Raising a lower bound a few operators at a time: 5 electrons in 6 orbitals of Sc(CN)Cl₃²⁻

Sc(CN)Cl₃²⁻, tetrahedral at the metal. Bond lengths in Å: C–N 1.17. We keep 5 electrons in 6 delocalized ROHF/def2-SVP orbitals of the doublet, named by their main parts, and freeze the other 82. Filled in the mean field: 1 = πx(C–N), 2 = πz(C–N). Half filled: 3 = dxy(Sc). Empty: 4 = d(Sc) + πz*(C–N), 5 = πx*(C–N), 6 = d(Sc) − πz*(C–N).

Let a_p and b_p remove an up and a down electron from orbital p, and E_pq = a_p†a_q + b_p†b_q. Then H = Σ h_pq E_pq + ½ Σ (pq|rs) (E_pq E_rs − δ_qr E_ps) is defined by these rounded integrals, with h_pq = h_qp and (pq|rs) = (qp|rs) = (rs|pq). Any others are set to zero. That can drop small repulsion integrals, apart from their mean field, which we add to h. With that and the rounding, this H is only a model of the active space. Energies are in millihartree.
h11 = −1792, h22 = −1783, h33 = −754, h44 = −879, h55 = −1313, h66 = −1157, h13 = 71, h15 = 67, h24 = 88, h26 = −61, h35 = −240, h46 = 372
(11|11) = 522, (11|22) = 475, (11|33) = 218, (11|44) = 266, (11|55) = 488, (11|66) = 400, (22|22) = 513, (22|33) = 216, (22|44) = 278, (22|55) = 454, (22|66) = 427, (33|33) = 483, (33|44) = 404, (33|55) = 271, (33|66) = 308, (44|44) = 409, (44|55) = 304, (44|66) = 349, (55|55) = 512, (55|66) = 425, (66|66) = 429
(12|12) = 21, (13|13) = 16, (14|14) = 4, (15|15) = 131, (16|16) = 10, (24|24) = 45, (25|25) = 13, (26|26) = 104, (34|34) = 15, (35|35) = 47, (36|36) = 7, (45|45) = 7, (46|46) = 142, (56|56) = 16
(11|13) = −38, (11|15) = −44, (11|24) = −39, (11|26) = 30, (11|35) = 75, (11|46) = −131, (22|13) = −30, (22|15) = −30, (22|24) = −40, (22|26) = 27, (22|35) = 66, (22|46) = −144, (33|13) = 26, (33|15) = 29, (33|24) = 27, (33|26) = −23, (33|35) = −78, (33|46) = 110, (44|13) = 12, (44|15) = 14, (44|24) = 13, (44|26) = −10, (44|35) = −43, (44|46) = 73, (55|13) = −17, (55|15) = 11, (55|24) = −11, (55|26) = −10, (55|35) = 60, (55|46) = −109, (66|13) = −8, (66|15) = 9, (66|24) = −4, (66|26) = −13, (66|35) = 23, (66|46) = −64
(12|14) = −3, (12|16) = 3, (12|23) = −2, (12|25) = −2, (12|34) = 3, (12|36) = −4, (12|45) = 9, (12|56) = −15, (13|15) = 38, (13|24) = 21, (13|26) = −27, (13|35) = −13, (13|46) = 23, (14|16) = −6, (14|23) = 2, (14|25) = 7, (15|24) = 60, (15|26) = −93, (15|35) = −13, (15|46) = 20, (16|23) = −3, (16|25) = −12, (23|25) = 3, (24|26) = −66, (24|35) = −14, (24|46) = 27, (25|56) = −2, (26|35) = 9, (26|46) = −15, (34|36) = 8, (34|45) = −3, (34|56) = −6, (35|46) = −71, (36|45) = −5, (36|56) = 2, (45|56) = −8

E₀ is the lowest energy of this finite-basis H for 5 electrons with total spin 1/2. ⟨H⟩ is linear in the moments γ_pq = ⟨E_pq⟩ and Γ(pq|rs) = ⟨E_pq E_rs⟩ − δ_qr γ_ps, the spin-free one- and two-electron reduced density matrices (RDMs). As H is real, we can take the state to be real, with γ_pq = γ_qp and Γ(pq|rs) = Γ(rs|pq) = Γ(qp|sr). Minimizing ⟨H⟩ over all values of the moments that meet a chosen set of necessary conditions is a semidefinite program, and gives a lower bound (the variational 2-RDM method, or bootstrap).

Our operators are the excitations E_pq, the triplet excitations M_pq = √6 b_p†a_q, the singlet pairs S_pq = b_q a_p + b_p a_q, the triplet pairs T_pq = √6 a_q a_p, the hole pairs S† and T†, and c_p = √2 a_p and c†. The square roots only clear fractions. Averaging a state over all directions of its spin leaves γ and Γ unchanged, so we always do so, for trial states too. Then γ and Γ determine the averages of our operators' products. Normal ordering gives
⟨E_pq†E_rs⟩ = δ_pr γ_qs + Γ(qp|rs)
⟨M_pq†M_rs⟩ = 3δ_pr γ_qs − Γ(qp|rs) − 2Γ(qs|rp)
⟨S_pq†S_rs⟩ = Γ(pr|qs) + Γ(ps|qr)
⟨T_pq†T_rs⟩ = Γ(pr|qs) − Γ(ps|qr)
For holes, add 2δ_pq w_rs + 2δ_rs w_pq − δ_ps w_rq − δ_rq w_ps to each Γ(pq|rs), where w = δ − γ.

The N-representability conditions that we impose are:
- Sum rules, two for the number of electrons and one for the total spin: Σ γ_pp = 5, Σ_r Γ(pq|rr) = 4γ_pq and Σ Γ(pq|qp) = −4.
- Box bounds: 0 ≤ γ_pp ≤ 2, 0 ≤ Γ(pp|qq) ≤ 4, and any other γ is within ±1 and Γ within ±2.
- ⟨A†A⟩ ≥ 0 for each single operator A above.
- The square O†O has ⟨O†O⟩ ≥ 0 for every real combination O of the operators in a chosen basis, so that their moment matrix ⟨A†B⟩ is positive semidefinite. It has a block for each type of operator, and the constant 1 counts as type E. Complete blocks give the P (S, T), Q (S†, T†) and G (E, M) conditions.

This H is small enough to diagonalize, so we do that first. To make a trial state, we take the main kets of the exact lowest state, and optimize and round their amplitudes. This trial state, which we don't normalize, gives an upper bound. In its kets, pq creates the singlet pair a_p†b_q† + a_q†b_p†, pp creates a_p†b_p†, and a lone p creates a_p†.
ψ = 200|11 22 3⟩ − 23|22 55 3⟩ − 18|11 66 3⟩ + 13|11 46 3⟩ − 9|11 44 3⟩ + 9|15 26 3⟩ + 8|22 33 5⟩ − 6|15 24 3⟩ − 6|22 35 1⟩ + 4|11 24 5⟩ − 4|12 56 3⟩ − 4|22 33 1⟩ − 4|26 33 1⟩ + 4|55 66 3⟩ − 3|11 55 3⟩ + 3|12 45 3⟩ + 3|24 33 1⟩ − 3|46 55 3⟩ − 2|33 66 5⟩ + 2|44 55 3⟩ + |22 46 3⟩ − |26 55 3⟩ + |33 46 5⟩
Its energy is U ≈ −4227.675, and its correlation energy, counted from its first ket, is 69. The orbitals hold 1.95, 1.94, 1.00, 0.02, 0.05 and 0.04 electrons. By the gap we mean U minus the lower bound, and by a gain or loss a rise or fall of the lower bound. We also solve with complete blocks beforehand, and use that bound and E₀ to judge our progress and decide when to stop.

We start with the operators that come nearest to annihilating ψ, those whose ⟨A†A⟩ in ψ is under 0.3 times its average over all states with this number and spin:
Block E: all but the constant, E11, E22, E31, E32, E33, E41, E42, E43, E51, E52, E53, E61, E62 and E63
Block M: all but M31, M32, M33, M41, M42, M43, M51, M52, M53, M61, M62 and M63
Block S: all but S11, S12, S13, S22 and S23
Block S†: all but S34†, S35†, S36†, S44†, S45†, S46†, S55†, S56† and S66†
Block T: all but T12, T13 and T23
Block T†: all but T34†, T35†, T36†, T45†, T46† and T56†
Block c: c4, c5, c6
Block c†: c1†, c2†
The bound is then −6387.

At each step we look for single operators or small groups that would rule out the current minimizer, and shortlist them, mainly by cheap estimates that use ψ. We try each candidate by solving again, and keep the one that raises the bound most per operator. Those that we show or work through are picked afterwards: the winner, and a sample that favours large gains and violations. Choices are made before rounding, and ties or very near ties are broken arbitrarily. Gains, losses and computed bounds follow from the rounded gaps, so a very small gain or loss shows as zero. Moments, matrix entries, weights and other diagnostics are each rounded from unrounded values, so they can disagree in the last digits, or show as zero when small. Numbers are computed in floating point unless they are called proved. Proved bounds are rounded outwards, and the windows between them come from the printed numbers, as do percentages. By the minimizer we mean the optimal moments, taken near their analytic centre if they aren't unique.

The dual solution is a certificate: it writes ⟨H⟩ as the bound plus nonnegative terms, such as weighted squares. A term's slack is its value in ψ, so the slacks add up to the gap and show where the bound, or ψ, falls short. In a tight certificate, an operator's square can therefore have a large weight only if the operator nearly annihilates ψ. A certificate's split into squares isn't unique, so squares that we quote in different places can come from different splits.

Step 1. The gap is 2159. We try 31 candidates, and show 12.
Terms with most slack, taking at most one from each block: 186(2 − Γ(15|26)) has 332; 132(2 − Γ(24|26)) has 247; 131(2 + Γ(15|15)) has 233.
(a) The minimizer has Γ(15|35) = 2 (0.00 in ψ; coefficient −26 in ⟨H⟩, counting every term with this moment), Γ(15|15) = −2 (−0.23 in ψ; coefficient 131 in ⟨H⟩), γ11 = 1.19, γ55 = 0.17, Γ(15|51) = 0.00, Γ(15|53) = 0.00 and Γ(35|53) = −0.03. For O = E51 − 0.9 E35 + 0.8 E15,
⟨O†O⟩ = [γ11 + Γ(15|51)] + 0.81[γ55 + Γ(35|53)] + 0.64[γ55 + Γ(15|51)] − 1.8Γ(15|35) + 1.6Γ(15|15) − 1.44Γ(15|53) = 1.19 + 0.11 + 0.11 − 3.60 − 3.20 + 0.00 = −5.39, against 1.7 in ψ.
Adding E51 would constrain Γ(15|26), Γ(15|15), Γ(15|24), Γ(13|15) and Γ(15|35), whose box-bound terms have slack 332 + 233 + 222 + 149 + 52 = 988. It gains 909.
(b) The minimizer has Γ(24|35) = 2 (0.04 in ψ; coefficient −28 in ⟨H⟩), Γ(15|24) = −2 (−0.15 in ψ; coefficient 120 in ⟨H⟩), γ22 = 1.49 and Γ(24|42) = −0.62. For O = E42 + 0.8 E15 − 0.8 E35,
⟨O†O⟩ = [γ22 + Γ(24|42)] + 0.64[γ55 + Γ(15|51)] + 0.64[γ55 + Γ(35|53)] + 1.6Γ(15|24) − 1.6Γ(24|35) − 1.28Γ(15|53) = 0.87 + 0.11 + 0.09 − 3.20 − 3.20 + 0.00 = −5.33, against 1.7 in ψ.
Adding E42 would constrain Γ(24|26), Γ(15|24), Γ(24|24), Γ(13|24) and Γ(24|35), whose box-bound terms have slack 247 + 222 + 86 + 83 + 55 = 693. It gains 635.
Gains from other candidates: E31 → 351; E42, E51 and E62 → 1721; E53 → 169; E62 → 776; M31, M42 and M62 → 716; M41 → 188; M51 → 470; M52 → 223; S12 → 193; S55† → 250.
We keep E51, which moves an electron from πx(C–N) to πx*(C–N).

Step 2. The gap is 1250. We try 30 candidates, and show 11.
Slack in each block or other part of the certificate, leaving out any that rounds to zero: box bounds 1045, single operators 50, E 117, M 10, S 5, S† 11, T 4, T† 8.
Terms with most slack: 132(2 − Γ(24|26)) has 247; 104(2 + Γ(26|26)) has 190.
(a) The minimizer has Γ(14|14) = −2 (0.00 in ψ; coefficient 4 in ⟨H⟩) and Γ(11|44) = 1.96 (0.03 in ψ). For A = M41, B = M14 and C = M23,
⟨A†A⟩ = 3γ11 − 2Γ(11|44) − Γ(14|41) = 1.12
⟨A†B⟩ = −3Γ(14|14) = 6, ⟨B†B⟩ = 3γ44 − 2Γ(11|44) − Γ(14|41) = 0.54
⟨A†C⟩ = −2Γ(13|24) − Γ(14|23) = 6, ⟨B†C⟩ = −2Γ(12|34) − Γ(14|32) = 0.01, ⟨C†C⟩ = 3γ33 − 2Γ(22|33) − Γ(23|32) = 0.61
So O = A − 0.7B − 0.7C has ⟨O†O⟩ = −15, against 5.8 in ψ.
Adding M41 would constrain Γ(13|24), Γ(14|25), Γ(14|16), Γ(14|23) and Γ(14|14), whose box-bound terms have slack 83 + 28 + 24 + 8 + 8 = 151. It gains 109.
(b) The minimizer has Γ(24|26) = 2 (0.13 in ψ; coefficient −132 in ⟨H⟩), Γ(22|22) = 0.69 (1.92 in ψ), γ22 = 1.26, γ44 = 1.16, γ66 = 0.38, Γ(44|66) = 0.42 and Γ(46|64) = −0.20. For O = S22† − S46†,
⟨O†O⟩ = [4 − 4γ22 + 2Γ(22|22)] + [2 − γ44 − γ66 + Γ(44|66) + Γ(46|64)] − 4Γ(24|26) = 0.34 + 0.68 − 8.00 = −6.98, against 1.5 in ψ.
Adding S46† would constrain Γ(24|26) and Γ(14|16), whose box-bound terms have slack 247 + 24 = 271. It gains 243.
(c) The minimizer has Γ(26|26) = −2 (−0.18 in ψ; coefficient 104 in ⟨H⟩) and Γ(16|23) = 2 (−0.02 in ψ; coefficient −6 in ⟨H⟩). For A = M62, B = M13 and C = M26,
⟨A†A⟩ = 3γ22 − 2Γ(22|66) − Γ(26|62) = 3.39
⟨A†B⟩ = −Γ(13|26) − 2Γ(16|23) = −6, ⟨B†B⟩ = 3γ33 − 2Γ(11|33) − Γ(13|31) = 0.27
⟨A†C⟩ = −3Γ(26|26) = 6, ⟨B†C⟩ = −2Γ(12|63) − Γ(13|62) = −0.02, ⟨C†C⟩ = 3γ66 − 2Γ(22|66) − Γ(26|62) = 0.77
So O = A + 0.9B − 0.8C has ⟨O†O⟩ = −16, against 5.1 in ψ.
Adding M62 would constrain Γ(24|26), Γ(26|26), Γ(13|26), Γ(16|25) and 2 more, whose box-bound terms have slack 247 + 190 + 106 + 49 + 48 = 640. It gains 409.
Gains from other candidates: E41, E52 and E61 → 174; E42 → 442; E53 → 97; E62 → 516; M41, M52 and M61 → 274; M42 → 332; S12 → 130; S22 → 517.
We keep S22, which takes a singlet pair from πz(C–N).

Step 3. The gap is 733. We try 29 candidates.
Slack by part: box bounds 484, single operators 33, E 120, M 13, S 62, S† 10, T 4, T† 7.
Terms with most slack: the square of E26 − E51 − 0.7 E15 − 0.64 E24 + … with weight 93 has 118; 54(2 − Γ(13|26)) has 106.
The off-diagonal moments that lower the minimizer's energy most, relative to ψ, are Γ(11|35) = −1.88 (0.00 in ψ; coefficient 150 in ⟨H⟩), Γ(22|35) = −2 (0.01 in ψ; coefficient 132 in ⟨H⟩) and γ13 = −1 (0.02 in ψ; coefficient 142 in ⟨H⟩).
As a check, we then solve for each operator not yet in block E, with these gains: the constant → 14; E11 → 22; E22 → 13; E31 → 219; E32 → 16; E33 → 53; E41 → 61; E42 → 160; E43 → 1; E52 → 57; E53 → 103; E61 → 93; E62 → 151; E63 → 1.
And for each not yet in block M: M31 → 50; M32 → 65; M33 → 53; M41 → 112; M42 → 45; M43 → 29; M51 → 75; M52 → 70; M53 → 4; M61 → 134; M62 → 68; M63 → 18.
And for each not yet in block S: S11 → 76; S12 → 131; S13 → 29; S23 → 2.
And for each not yet in block S†: S34† → 18; S35† → 35; S36† → 25; S44† → 17; S45† → 37; S46† → 37; S55† → 0; S56† → 55; S66† → 21.
And for each not yet in block T†: T34† → 2; T35† → 10; T36† → 2; T45† → 6; T46† → 0; T56† → 11.
The best of these is also the best of our candidates. We keep E31, which moves an electron from πx(C–N) to dxy(Sc). The new certificate has E31 in the square of E15 − 0.98 E26 + 0.77 E24 + 0.42 E31 + …, with weight 65, and its cross terms with E31 supply all of the coefficient −54 of Γ(13|26) in ⟨H⟩.

Step 4. The gap is 514. We try 27 candidates, and show 10.
Slack by part: box bounds 282, single operators 51, E 90, M 7, S 64, S† 10, T 2, T† 8.
(a) The minimizer has Γ(26|35) = −2 (0.00 in ψ; coefficient 18 in ⟨H⟩), γ33 = 0.64, γ66 = 0.47, Γ(26|62) = −0.17 and Γ(35|53) = 0.07. For O = E26 + 0.9 E53,
⟨O†O⟩ = [γ66 + Γ(26|62)] + 0.81[γ33 + Γ(35|53)] + 1.8Γ(26|35) = 0.30 + 0.58 − 3.60 = −2.72, against 0.85 in ψ.
Adding E53 would constrain Γ(24|35), Γ(26|35) and γ13, whose box-bound terms have slack 55 + 36 + 2 = 93. It gains 108.
(b) The minimizer has Γ(24|35) = 2 (0.04 in ψ; coefficient −28 in ⟨H⟩), γ55 = 0.12, Γ(22|55) = 0.04, Γ(25|34) = 0, Γ(25|52) = −0.03, Γ(33|44) = 0.30 and Γ(34|43) = −0.16. For O = M25 + 0.9 M43,
⟨O†O⟩ = [3γ55 − 2Γ(22|55) − Γ(25|52)] + 0.81[3γ33 − 2Γ(33|44) − Γ(34|43)] − 1.8[2Γ(24|35) + Γ(25|34)] = 0.31 + 1.20 − 7.20 = −5.69, against 2.4 in ψ.
Adding M43 would constrain Γ(24|35), whose box-bound term has slack 55. It gains 65.
(c) The minimizer has Γ(14|25) = −2 (0.03 in ψ; coefficient 14 in ⟨H⟩) and Γ(14|23) = −2 (0.01 in ψ; coefficient 4 in ⟨H⟩). For A = S12, B = S34 and C = S45,
⟨A†A⟩ = Γ(11|22) + Γ(12|21) = 0.94
⟨A†B⟩ = Γ(13|24) + Γ(14|23) = −2.73, ⟨B†B⟩ = Γ(33|44) + Γ(34|43) = 0.14
⟨A†C⟩ = Γ(14|25) + Γ(15|24) = −2.76, ⟨B†C⟩ = Γ(34|45) + Γ(35|44) = 0.08, ⟨C†C⟩ = Γ(44|55) + Γ(45|54) = 0.09
So O = A + 0.8B + 0.8C has ⟨O†O⟩ = −7.6, against 1.7 in ψ.
Adding S12 would constrain Γ(16|25), Γ(14|25), Γ(16|23) and Γ(14|23), whose box-bound terms have slack 49 + 28 + 12 + 8 = 97. It gains 117.
Gains from other candidates: E11 → 64; E32 → 16; E42 → 92; E61 → 95; M41 → 81; M61 → 99; T13 → 55.
We keep S12, which takes a singlet pair from πx(C–N) and πz(C–N). The new certificate has S12 in the square of S56 − 0.58 S45 − 0.42 S12 − 0.29 S16 + …, with weight 29, and its cross terms with S12 supply all of the coefficient −24 of Γ(16|25) in ⟨H⟩.

Step 5. The gap is 397. We try 26 candidates, and show 10.
Terms with most slack: the square of E26 − 0.81 E15 − 0.75 E51 − 0.66 E24 + … with weight 108 has 70; the square of S46 − 0.81 S66 − 0.74 S22 − 0.36 S44 + … with weight 44 has 57.
(a) The minimizer has Γ(26|35) = −2 (0.00 in ψ; coefficient 18 in ⟨H⟩), γ33 = 0.64, γ66 = 0.44, Γ(26|62) = −0.15 and Γ(35|53) = 0.05. For O = E26 + 0.9 E53,
⟨O†O⟩ = [γ66 + Γ(26|62)] + 0.81[γ33 + Γ(35|53)] + 1.8Γ(26|35) = 0.29 + 0.56 − 3.60 = −2.75, against 0.85 in ψ.
Adding E53 would constrain Γ(24|35), Γ(26|35) and γ13, whose box-bound terms have slack 55 + 36 + 2 = 93. It gains 105.
(b) The minimizer has Γ(11|35) = −2 (0.00 in ψ; coefficient 150 in ⟨H⟩), Γ(13|51) = 1.00 (0.00 in ψ; coefficient 76 in ⟨H⟩), Γ(13|31) = 0.55 (−0.97 in ψ; coefficient 16 in ⟨H⟩), Γ(11|33) = 0.55, Γ(11|55) = 0.03 and Γ(15|51) = 0.01. For O = T13 + T15,
⟨O†O⟩ = [Γ(11|33) − Γ(13|31)] + [Γ(11|55) − Γ(15|51)] + 2[Γ(11|35) − Γ(13|51)] = 0.00 + 0.02 − 6.00 = −5.98, against 2.9 in ψ.
Adding T13 would constrain Γ(11|35), whose box-bound term has slack 36. It gains 51.
(c) The minimizer has Γ(24|35) = 2 (0.04 in ψ; coefficient −28 in ⟨H⟩), γ22 = 1.41, γ55 = 0.15 and Γ(24|42) = −0.46. For O = E35 − 0.8 E42,
⟨O†O⟩ = [γ55 + Γ(35|53)] + 0.64[γ22 + Γ(24|42)] − 1.6Γ(24|35) = 0.20 + 0.61 − 3.20 = −2.39, against 1.2 in ψ.
Adding E42 would constrain Γ(24|35), whose box-bound term has slack 55. It gains 88.
Gains from other candidates: E33 → 85; E43 → 24; M41 → 34; M61 → 39; S23 → 30; S44† → 18; S46† → 41.
We keep E53, which moves an electron from dxy(Sc) to πx*(C–N).

If a square averages to −v at the minimizer, forcing it up to zero should raise the bound by about kv²/2, where k is its stiffness. A new operator often gains more than that, since it allows other squares too. One extra solve gives the stiffness of every square: 1/k = gᵀ(∇²Φ)⁻¹g, where g is the gradient of that average with respect to the independent moments, and Φ = −μ Σ log det is the interior-point solver's barrier, summed over the blocks and scalar inequalities, at the central path's point with μ = gap/200. These estimates can be a poor guide, so we leave them out at steps where box bounds account for much of the gap.

Step 6. The gap is 292.2. We try 25 candidates, and show 11.
Terms with most slack: the square of E26 − 0.86 E51 − 0.8 E15 − 0.64 E24 + … with weight 91 has 82; the square of S46 − 0.8 S66 − 0.75 S22 − 0.35 S44 + … with weight 44 has 58; 12(2 − Γ(14|16)) has 24.
(a) The minimizer has Γ(14|14) = −2 (0.00 in ψ; coefficient 4 in ⟨H⟩), Γ(11|44) = 1.71 (0.03 in ψ), γ11 = 1.27, γ44 = 1.07 and Γ(14|41) = −0.87. For O = M14 − M41,
⟨O†O⟩ = [3γ44 − 2Γ(11|44) − Γ(14|41)] + [3γ11 − 2Γ(11|44) − Γ(14|41)] + 6Γ(14|14) = 0.66 + 1.26 − 12.00 = −10.08, against 5.8 in ψ.
Adding M41 would give the enlarged matrix the lowest eigenvalue −7.4, whose eigenvector's square has stiffness 2.3, which suggests a gain of 63. It gains 34.5.
(b) The minimizer has Γ(13|33) = −1.44 (0.02 in ψ; coefficient 52 in ⟨H⟩), γ13 = −0.79, γ33 = 0.67, Γ(13|13) = −0.27, Γ(13|31) = 0.57 and Γ(33|33) = 0.06. For O = E33 + 0.7 E31 + 0.6 E13,
⟨O†O⟩ = [γ33 + Γ(33|33)] + 0.49[γ11 + Γ(13|31)] + 0.36[γ33 + Γ(13|31)] + 1.4[γ13 + Γ(13|33)] + 1.2Γ(13|33) + 0.84Γ(13|13) = 0.73 + 0.90 + 0.45 − 3.12 − 1.73 − 0.23 = −3.00, against 1.6 in ψ.
Adding E33 would give eigenvalue −2.6 and stiffness 18, so we expect 61. It gains 84.6.
(c) The minimizer has Γ(14|16) = 2 (0.01 in ψ; coefficient −12 in ⟨H⟩), Γ(11|66) = 0.12 and Γ(16|61) = −0.07. For O = M14 + 0.8 M61,
⟨O†O⟩ = [3γ44 − 2Γ(11|44) − Γ(14|41)] + 0.64[3γ11 − 2Γ(11|66) − Γ(16|61)] − 4.8Γ(14|16) = 0.66 + 2.33 − 9.60 = −6.61, against 3.7 in ψ.
Adding M61 would give eigenvalue −6.2 and stiffness 7.4, so we expect 142. It gains 38.9.
Gains from other candidates: E61 → 38.9; E62 → 35.9; M33 → 33.9; S11 → 57.1; S13 → 26.8; S35† → 11.8; S44† → 21.5; S46† → 47.5.
We keep E33, which counts the electrons in dxy(Sc).

Step 7. The gap is 207.6. We try 29 candidates, and show 12.
Slack by part: box bounds 52, E 87, M 6, S 47, S† 7, T 4, T† 5.
Terms with most slack: the square of E26 − 0.83 E15 − 0.74 E51 − 0.73 E24 + … with weight 98 has 72; the square of S46 − 0.8 S66 − 0.58 S22 − 0.36 S44 + … with weight 56 has 39; 12(2 − Γ(14|16)) has 24.
(a) The minimizer has Γ(14|16) = 2 (0.01 in ψ; coefficient −12 in ⟨H⟩), γ11 = 1.63, γ44 = 0.75, Γ(11|44) = 1.28, Γ(11|66) = 0.26, Γ(14|41) = −0.64 and Γ(16|61) = −0.17. For O = M14 + 0.7 M61,
⟨O†O⟩ = [3γ44 − 2Γ(11|44) − Γ(14|41)] + 0.49[3γ11 − 2Γ(11|66) − Γ(16|61)] − 4.2Γ(14|16) = 0.33 + 2.22 − 8.40 = −5.85, against 2.8 in ψ.
Adding M61 would give eigenvalue −6.2 and stiffness 9.1, so we expect 175. It gains 40.2.
(b) The minimizer has γ13 = 0.44 (0.02 in ψ; coefficient 142 in ⟨H⟩), γ33 = 0.59, Γ(13|31) = 0.01, Γ(13|33) = −0.05, Γ(13|44) = 0.10, Γ(33|33) = 0.04, Γ(33|44) = 0.12 and Γ(44|44) = 0.10. For O = E33 + 0.9 E44 + 0.8 E13 − 1.4,
⟨O†O⟩ = [γ33 + Γ(33|33)] + 0.81[γ44 + Γ(44|44)] + 0.64[γ33 + Γ(13|31)] + 1.96 + 1.8Γ(33|44) + 1.6Γ(13|33) − 2.8γ33 + 1.44Γ(13|44) − 2.52γ44 − 2.24γ13 = 3.66 (diagonal) − 4.25 (cross terms) = −0.59, against 0.17 in ψ.
Adding the constant would give eigenvalue −0.44 and stiffness 700, so we expect 68. It gains 70.5.
(c) The minimizer has Γ(14|14) = −2 (0.00 in ψ; coefficient 4 in ⟨H⟩). For O = M14 − 0.8 M41,
⟨O†O⟩ = [3γ44 − 2Γ(11|44) − Γ(14|41)] + 0.64[3γ11 − 2Γ(11|44) − Γ(14|41)] + 4.8Γ(14|14) = 0.33 + 1.90 − 9.60 = −7.37, against 3.7 in ψ.
Adding M41 would give eigenvalue −6.9 and stiffness 2.9, so we expect 69. It gains 29.1.
Gains from other candidates: E11 → 61.1; E22 → 70.1; E42 → 21.6; M31 → 1.0; S11 → 55.6; S44† → 8.1; S44†, S46† and S66† → 58.2; S46† → 26.1; S66† → 21.3.
We keep the constant.

Step 8. The gap is 137.1. We try 29 candidates, and show 7.
Slack by part: box bounds 52, E 52, M 5, S 25, S† 1, T 2.
Terms with most slack: the square of E26 − 0.82 E15 − 0.67 E24 − 0.53 E51 + … with weight 150 has 46; 12(2 − Γ(14|16)) has 24; the square of S46 − 0.81 S66 − 0.43 S22 − 0.36 S44 + … with weight 76 has 21.
(a) The minimizer has Γ(14|14) = −2 (0.00 in ψ; coefficient 4 in ⟨H⟩), Γ(14|16) = 2 (0.01 in ψ; coefficient −12 in ⟨H⟩), Γ(11|11) = 1.94, Γ(44|44) = 0.05, Γ(44|46) = −0.06, Γ(44|66) = 0.07 and Γ(46|64) = 0.05. For O = S11 + S44 − S46,
⟨O†O⟩ = 2Γ(11|11) + 2Γ(44|44) + [Γ(44|66) + Γ(46|64)] + 4Γ(14|14) − 4Γ(14|16) − 4Γ(44|46) = 3.88 + 0.10 + 0.12 − 8.00 − 8.00 + 0.24 = −11.66, against 3.9 in ψ.
Adding S11 gains 55.1.
(b) The minimizer has γ11 = 1.97, γ44 = 0.18, Γ(11|44) = 0.35 and Γ(14|41) = −0.18. For O = M14 − 0.6 M41,
⟨O†O⟩ = [3γ44 − 2Γ(11|44) − Γ(14|41)] + 0.36[3γ11 − 2Γ(11|44) − Γ(14|41)] + 3.6Γ(14|14) = 0.02 + 1.94 − 7.20 = −5.24, against 2.1 in ψ.
Adding M41 gains 30.4.
Gains from other candidates: E61 → 44.4; E62 → 34.2; M61 → 43.5; S46† → 23.9; T45† and T56† → 5.7.
We keep S11, which takes a singlet pair from πx(C–N). To see why S55 and S11 go together, note that S55|22 55 3⟩ = S11|11 22 3⟩. These kets have amplitudes −23 and 200 in ψ, so they cancel in S55 + 0.12 S11. Its square averages to 0.0020 in ψ, against 0.055 for S55 alone. The new certificate has S11 in the square of S55 − 0.44 S46 + 0.38 S35 + 0.12 S11 + …, with weight 59, and its cross terms with S11 supply all of the coefficient −12 of Γ(14|16) in ⟨H⟩.

Step 9. The gap is 82.0. We try 27 candidates, and show 10.
Slack by part: E 50, M 5, S 24, S† 1, T 2.
Terms with most slack: the square of E26 − 0.67 E24 − 0.65 E15 − 0.49 E51 + … with weight 164 has 42; the square of S46 − 0.81 S66 − 0.43 S22 − 0.36 S44 + … with weight 75 has 22.
(a) The minimizer has Γ(16|23) = 0.30 (−0.02 in ψ; coefficient −6 in ⟨H⟩) and Γ(24|26) = 0.33 (0.13 in ψ; coefficient −132 in ⟨H⟩). For A = M13, B = M24, C = M62 and D = M42,
⟨A†A⟩ = 3γ33 − 2Γ(11|33) − Γ(13|31) = 0.01
⟨A†B⟩ = −2Γ(12|43) − Γ(13|42) = 0.01, ⟨B†B⟩ = 3γ44 − 2Γ(22|44) − Γ(24|42) = 0.30
⟨A†C⟩ = −Γ(13|26) − 2Γ(16|23) = −0.67, ⟨B†C⟩ = −3Γ(24|26) = −1.00, ⟨C†C⟩ = 3γ22 − 2Γ(22|66) − Γ(26|62) = 5.18
⟨A†D⟩ = −Γ(13|24) − 2Γ(14|23) = 0.38, ⟨B†D⟩ = −3Γ(24|24) = 0.91, ⟨C†D⟩ = −2Γ(22|46) − Γ(24|62) = −0.04, ⟨D†D⟩ = 3γ22 − 2Γ(22|44) − Γ(24|42) = 5.02
So O = A + 0.8B + 0.3C − 0.2D has ⟨O†O⟩ = −0.44, against 0.60 in ψ.
Adding M42 and M62 would give eigenvalue −0.39 and stiffness 12, so we expect 0.9. They gain 4.6, and separately they gain 0.3 and 0.9.
(b) The minimizer has Γ(16|25) = −0.42 (−0.05 in ψ; coefficient −24 in ⟨H⟩), Γ(16|61) = −0.16 (−0.04 in ψ; coefficient 10 in ⟨H⟩), γ22 = 1.75, γ66 = 0.16 and Γ(25|52) = −0.02. For O = E16 + 0.2 E52,
⟨O†O⟩ = [γ66 + Γ(16|61)] + 0.04[γ22 + Γ(25|52)] + 0.4Γ(16|25) = 0.000 + 0.069 − 0.168 = −0.099, against 0.059 in ψ.
Adding E52 would give eigenvalue −0.16 and stiffness 110, so we expect 1.4. It gains 6.3.
(c) The minimizer has Γ(15|26) = 0.57 (0.21 in ψ; coefficient −186 in ⟨H⟩), γ55 = 0.02, Γ(15|51) = 0.00 and Γ(26|62) = 0.02. For O = E15 − 0.3 E62,
⟨O†O⟩ = [γ55 + Γ(15|51)] + 0.09[γ22 + Γ(26|62)] − 0.6Γ(15|26) = 0.020 + 0.159 − 0.342 = −0.163, against 0.11 in ψ.
Adding E62 would give eigenvalue −0.26 and stiffness 550, so we expect 19. It gains 36.9.
Gains from other candidates: E22 → 1.1; M42 → 0.3; S13 → 0.3; S46† → 0.2; S55† → 0.1; T12 → 8.1; T45† and T56† → 6.3.
We keep E62, which moves an electron from πz(C–N) to d(Sc) − πz*(C–N).

Step 10. The gap is 45.1. We try 25 candidates.
Slack by part: E 25.0, M 4.0, S 11.2, S† 1.4, T 1.2, T† 2.3.
Terms with most slack: the square of E24 − 0.87 E26 + 0.79 E15 − 0.6 + … with weight 114 has 19; the square of S46 − 0.79 S44 − 0.62 S66 − 0.39 S22 + … with weight 40 has 8.
As a check, we then solve for each operator not yet in block E, with these gains: E11 → 0.9; E22 → 0.9; E32 → 0.2; E41 → 2.8; E42 → 31.3; E43 → 0.0; E52 → 2.1; E61 → 0.4; E63 → 0.0.
And for each not yet in block M: M31 → 0.2; M32 → 0.1; M33 → 0.2; M41 → 0.0; M42 → 3.0; M43 → 0.0; M51 → 1.3; M52 → 0.1; M53 → 0.1; M61 → 0.0; M62 → 0.7; M63 → 0.0.
And for each not yet in block S: S13 → 0.6; S23 → 0.0.
And for each not yet in block S†: S34† → 0.0; S35† → 0.1; S36† → 0.0; S44† → 1.7; S45† → 0.0; S46† → 1.6; S55† → 0.5; S56† → 0.0; S66† → 0.1.
And for each not yet in block T: T12 → 3.0; T13 → 0.1; T23 → 0.0.
And for each not yet in block T†: T34† → 0.0; T35† → 0.2; T36† → 0.0; T45† → 1.5; T46† → 0.6; T56† → 0.0.
The best of these is also the best of our candidates. We keep E42, which moves an electron from πz(C–N) to d(Sc) + πz*(C–N).

Step 11. The gap is 13.84. We try 29 candidates, and show 6.
Terms with most slack: the square of E15 − 0.7 E26 + 0.66 E24 − 0.69 + … with weight 119 has 3.5; the square of M55 + 0.85 M66 − 0.68 M46 + 0.38 M35 + … with weight 19 has 1.1.
add | lowest eigenvector of the enlarged matrix | eigenvalue −v | eigenvector's square in ψ | k | kv²/2 | gain
E11 | 0.4 E55 + 0.3 E11 − 0.3 E15 − 0.7 + … | −0.0082 | 0.0047 | 4500 | 0.15 | 1.48
M33 | 0.5 M15 + 0.4 M13 + 0.4 M11 + 0.2 M33 + … | −0.041 | 0.12 | 1.2 | <0.01 | 0.13
M51 | 0.9 M15 + 0.2 M11 + 0.2 M55 − 0.1 M51 + … | −0.026 | 0.024 | 240 | 0.08 | 0.15
S13 | 0.8 S35 + 0.4 S33 − 0.3 S13 + 0.3 S15 + … | −0.056 | 0.076 | 0.51 | <0.01 | 0.42
S46† | S22† − 0.2 S46† + 0.1 S11† − 0.09 S24† + … | −0.050 | 0.045 | 160 | 0.20 | 0.34
S55† | 0.9 S11† − 0.2 S15† + 0.2 S22† + 0.1 S55† + … | −0.067 | 0.015 | 410 | 0.92 | 0.96
We keep E11, which counts the electrons in πx(C–N). The sum E11 + E55 counts the electrons in πx(C–N) and πx*(C–N) together, and that number fluctuates much less than its parts: its variance is 0.0050 in ψ, against 0.080 for E11 alone. The new certificate has E11 in the square of E11 + 0.89 E55 + 0.6 E33 − 2.6 + …, with weight 78.

Step 12. The gap is 12.36. We try 29 candidates, and show 11.
Slack by part: E 7.3, M 2.1, S 2.2, S† 0.5, T 0.3.
(a) The minimizer has Γ(13|35) = 0.22 (0.04 in ψ; coefficient −26 in ⟨H⟩), Γ(15|15) = −0.273 (−0.23 in ψ; coefficient 131 in ⟨H⟩), Γ(11|55) = 0.033 (0.023 in ψ), γ11 = 1.93, γ33 = 0.97, γ55 = 0.060, Γ(15|33) = 0.02, Γ(15|51) = 0.024 and Γ(33|33) = 0.01. For O = M15 + 0.1 M33 − 0.1 M51,
⟨O†O⟩ = [3γ55 − 2Γ(11|55) − Γ(15|51)] + 0.01[3γ33 − 3Γ(33|33)] + 0.01[3γ11 − 2Γ(11|55) − Γ(15|51)] − 0.18[2Γ(13|35) + Γ(15|33)] + 0.6Γ(15|15) = 0.090 + 0.029 + 0.057 − 0.083 − 0.164 = −0.071, against 0.027 in ψ.
Adding M33 and M51 would give eigenvalue −0.10 and stiffness 4.1, so we expect 0.02. They gain 1.98, and separately they gain 0.30 and 0.43.
(b) The minimizer has Γ(11|11) = 1.880 (1.93 in ψ), γ11 = 1.931 and Γ(55|55) = 0.04. For O = S11† + 0.1 S55†,
⟨O†O⟩ = [4 − 4γ11 + 2Γ(11|11)] + 0.01[4 − 4γ55 + 2Γ(55|55)] + 0.4Γ(15|15) = 0.036 + 0.038 − 0.109 = −0.035, against 0.0090 in ψ.
Adding S55† would give eigenvalue −0.062 and stiffness 180, so we expect 0.35. It gains 0.90.
(c) The minimizer has γ33 = 0.971 (1.002 in ψ) and Γ(14|41) = −0.05 (−0.02 in ψ; coefficient 4 in ⟨H⟩). For A = E23, B = E14 and C = E41,
⟨A†A⟩ = γ33 + Γ(23|32) = 0.0008
⟨A†B⟩ = Γ(14|32) = −0.0011, ⟨B†B⟩ = γ44 + Γ(14|41) = 0.002
⟨A†C⟩ = Γ(14|23) = −0.063, ⟨B†C⟩ = Γ(14|14) = −0.034, ⟨C†C⟩ = γ11 + Γ(14|41) = 1.88
So O = A + 0.6B + 0.04C has ⟨O†O⟩ = −0.0035, against 0.034 in ψ.
Adding E41 would give eigenvalue −0.0035 and stiffness 780, so we expect less than 0.01. It gains 0.05.
Gains from other candidates: M31, M33 and M51 → 2.50; M33 → 0.30; M53 → 0.64; S13 → 0.44; S35† → 0.30; S35† and S55† → 1.63; S66† → 0.01; T13 → 0.02.
We keep M33 and M51. Note that M15|22 55 3⟩ = −M51|11 22 3⟩. These kets have amplitudes −23 and 200 in ψ, so they cancel in M15 − 0.12 M51. Its square averages to 0.013 in ψ, against 0.092 for M15 alone. The new certificate has M51 in the square of M15 + 0.32 M11 + 0.17 M55 − 0.13 M51 + …, with weight 35, and its cross terms with M51 supply 28 of the coefficient 131 of Γ(15|15) in ⟨H⟩.

In tables, O combines the new operators, and perhaps some already in the basis, so that its square has a negative average at the minimizer.

Steps 13 to 18, showing only what we keep:
step | gap | add | O | ⟨O†O⟩ | in ψ | gain
13 | 10.38 | M31, M42, M62 | M26 − 0.7 M24 − 0.2 M62 + 0.1 M31 + 0.1 M42 | −0.070 | 0.060 | 1.65
14 | 8.73 | E52 | E23 + E34 + 0.9 E25 + 0.2 E52 | −0.049 | 0.10 | 0.33
15 | 8.40 | E32 | E25 + 0.1 E32 + 0.05 E52 | −0.0067 | 0.016 | 0.28
16 | 8.12 | S46†, S55†, S66† | S22† + 0.9 S11† − 0.2 S46† + 0.2 S55† + 0.1 S66† | −0.12 | 0.048 | 0.63
17 | 7.49 | S44† | S22† + 0.6 S11† − 0.2 S46† + 0.1 S44† + 0.1 S55† + 0.1 S66† | −0.021 | 0.024 | 0.27
18 | 7.22 | E43, E63 | E25 − 0.5 E16 + 0.1 E43 − 0.1 E63 | −0.020 | 0.020 | 0.30

With 24 operators added, the bound is −4234.60 and the gap is 6.92. We stop here, because little is left to gain in this way.

To judge what completing one block would gain, we can add up kv²/2 over the negative eigenvectors that it would have at the last minimizer:
block | lowest eigenvalue | Σ kv²/2 | gain
E | −0.0033 | 0.01 | 0.07
M | −0.068 | 0.40 | 0.58
S | −0.028 | 0.10 | 0.16
S† | −0.020 | 0.15 | 0.27
T | −0.0055 | 0.03 | 0.08
T† | −0.0026 | 0.03 | 0.03
Completing every block, which gives all of P, Q and G, would leave a gap of 5.89. Adding the T1 and T2 conditions as well, ⟨O†O + OO†⟩ ≥ 0 for every cubic O, would leave 2.232.

The sum-of-squares certificate for the conditions that we chose, rounded to rational numbers and verified in exact arithmetic, proves E₀ ≥ −4234.60. These are some of its main squares:
weight | operator | slack
238 | E15 − 0.41 E26 + 0.25 E24 + 0.22 E33 + … | 1.5
152 | E26 − 0.49 E24 − 0.16 E51 − 0.13 E33 + … | 0.7
148 | E33 + 0.75 E44 + 0.52 E46 − 1.36 + … | 0.8
84 | T34 + 0.71 T36 + 0.33 T45 − 0.24 T56 + … | 0.03
61 | E55 + 0.94 E11 + 0.44 E35 − 1.88 + … | 0.4
40 | M15 − 0.34 M26 − 0.21 M66 + 0.18 M24 + … | 0.5
Since E15 takes an electron from the nearly empty πx*(C–N), it nearly annihilates ψ, and its square averages to only 0.063 there.

With the trial state, we have proved −4234.60 ≤ E₀ ≤ −4227.67, a window of 6.93, or 10% of ψ's correlation energy. Our earlier diagonalization gave E₀ ≈ −4228.68, so the lower bound is off by 5.92 and the upper by 1.01.